The saturation field of a Heisenberg magnet on an infinite decorated chain of three sites per cell

Site i has spin sᵢ and spin vector Sᵢ (ħ = 1). H is the sum of h over all shifts of the site numbers by multiples of 3. When −BΣᵢ Sᵢᶻ is added, the fully polarized state is a ground state exactly when B ≥ B*. Enclose B* for
  (a) h = S₁·S₂ + S₁·S₃ + S₁·S₄ + S₁·S₅ + S₂·S₅, with spin 1/2 on site 1; 1 on sites 2 and 3
  (b) h = S₁·S₂ + S₁·S₃ + 4S₁·S₄ + 3S₁·S₅ + S₂·S₅, with all spins 1/2
  (c) h = 3S₁·S₂ + 3S₁·S₃ + 2S₁·S₄ + S₁·S₅ + 3S₂·S₅, with all spins 1
  (d) h = 2S₁·S₂ + S₁·S₃ + 2S₁·S₄ + 2S₁·S₅ + S₂·S₅, with spin 3/2 on sites 1 and 3; 1/2 on site 2

Bounds are rounded outwards (lower ones down, upper ones up). Percentages come from the rounded numbers as printed.

(a) Put nᵢ = sᵢ − Sᵢᶻ ≥ 0 and let J be the couplings. Counted from the polarized state, the energy is Σ Jnᵢnⱼ + Σ (B − Σⱼ Jsⱼ)nᵢ plus the transverse exchange. With |A|² = A†A, that exchange is the cross part of W/2, where
  W = (1/4)|S₁⁺ + 4S₃⁺|² + (1/4)|S₁⁺ + 2S₂⁺ + 2S₅⁺|² + (1/4)|2S₁⁺ + 2S₄⁺ + S₅⁺|² + translates.
The rest of W is Σ κᵢSᵢ⁻Sᵢ⁺, and Sᵢ⁻Sᵢ⁺ = nᵢ(2sᵢ + 1 − nᵢ) ≤ 2sᵢnᵢ. Both W and Σ Jnᵢnⱼ are nonnegative and can be dropped. So no number of flips lowers the energy once B ≥ Σⱼ Jsⱼ + κᵢsᵢ at every site:
site | Σⱼ Jsⱼ | κᵢ | field
1 | 4 | 1/4 + 1/4 + 1 + 1 = 5/2 | 21/4
2 | 3 | 1 + 1 + 1/4 = 9/4 | 21/4
3 | 1/2 | 4 | 9/2
So B* ≤ 21/4.

One magnon, made by Σ uᵢSᵢ⁻, lowers the energy if B < Σ Jsᵢsⱼ(uᵢ − uⱼ)²/Σ sᵢuᵢ². With u = (7, 0, −1), changing sign from cell to cell,
  B* ≥ [7² + (1/2)·8² + (1/4)·14²]/[(1/2)·7² + 1²] = 260/51 ≥ 5.0980.

Hence 5.0980 ≤ B* ≤ 5.25, a gap of 3.0% of the lower bound.

(b) Now
  W = (1/4)|S₁⁺ + 4S₃⁺|² + 3|S₁⁺ + S₄⁺|² + (1/2)|S₁⁺ + 4S₅⁺|² + |S₂⁺ + S₅⁺|² + |S₁⁺ + S₄⁺ + S₅⁺|² + translates.
It is enough that B reach these fields:
site | Σⱼ Jsⱼ | κᵢ | field
1 | 13/2 | 1/4 + 3 + 3 + 1/2 + 1 + 1 = 35/4 | 87/8
2 | 3 | 8 + 1 + 1 + 1 = 11 | 17/2
3 | 1/2 | 4 | 5/2
So B* ≤ 87/8.

With u = (6, 1, 0), changing sign from cell to cell,
  B* ≥ [(1/4)·5² + (1/4)·6² + 12² + (3/4)·7² + (1/4)·2²]/[(1/2)·6² + (1/2)·1²] = 394/37 ≥ 10.6486.

Hence 10.6486 ≤ B* ≤ 10.875, a gap of 2.1% of the lower bound.

(c) Now
  W = (4/7)|S₁⁺ + S₂⁺|² + (1/28)|4S₁⁺ + 3S₂⁺|² + (3/4)|S₁⁺ + 4S₃⁺|² + 3|S₂⁺ + S₅⁺|² + |S₁⁺ + 2S₄⁺ + S₅⁺|² + translates.
It is enough that B reach these fields:
site | Σⱼ Jsⱼ | κᵢ | field
1 | 11 | 4/7 + 4/7 + 3/4 + 1 + 4 = 193/28 | 501/28
2 | 10 | 4/7 + 9/28 + 3 + 3 + 1 = 221/28 | 501/28
3 | 3 | 12 | 15
So B* ≤ 501/28.

With u = (−5, 5, 1), changing sign from cell to cell,
  B* ≥ [8·10² + 3·6²]/[2·5² + 1²] = 908/51 ≥ 17.8039.

Hence 17.8039 ≤ B* ≤ 17.8929, a gap of 0.50% of the lower bound.

(d) Now
  W = (1/4)|S₁⁺ + 4S₃⁺|² + |S₂⁺ + S₅⁺|² + 2|S₁⁺ + S₄⁺ + S₅⁺|² + translates.
It is enough that B reach these fields:
site | Σⱼ Jsⱼ | κᵢ | field
1 | 19/2 | 1/4 + 2 + 2 = 17/4 | 127/8
2 | 7 | 1 + 1 + 2 = 4 | 9
3 | 3/2 | 4 | 15/2
So B* ≤ 127/8.

With u = (8, 0, −1), changing sign from cell to cell,
  B* ≥ [3·8² + (9/4)·9² + (9/2)·16²]/[(3/2)·8² + (3/2)·1²] = 407/26 ≥ 15.6538.

Hence 15.6538 ≤ B* ≤ 15.875, a gap of 1.4% of the lower bound.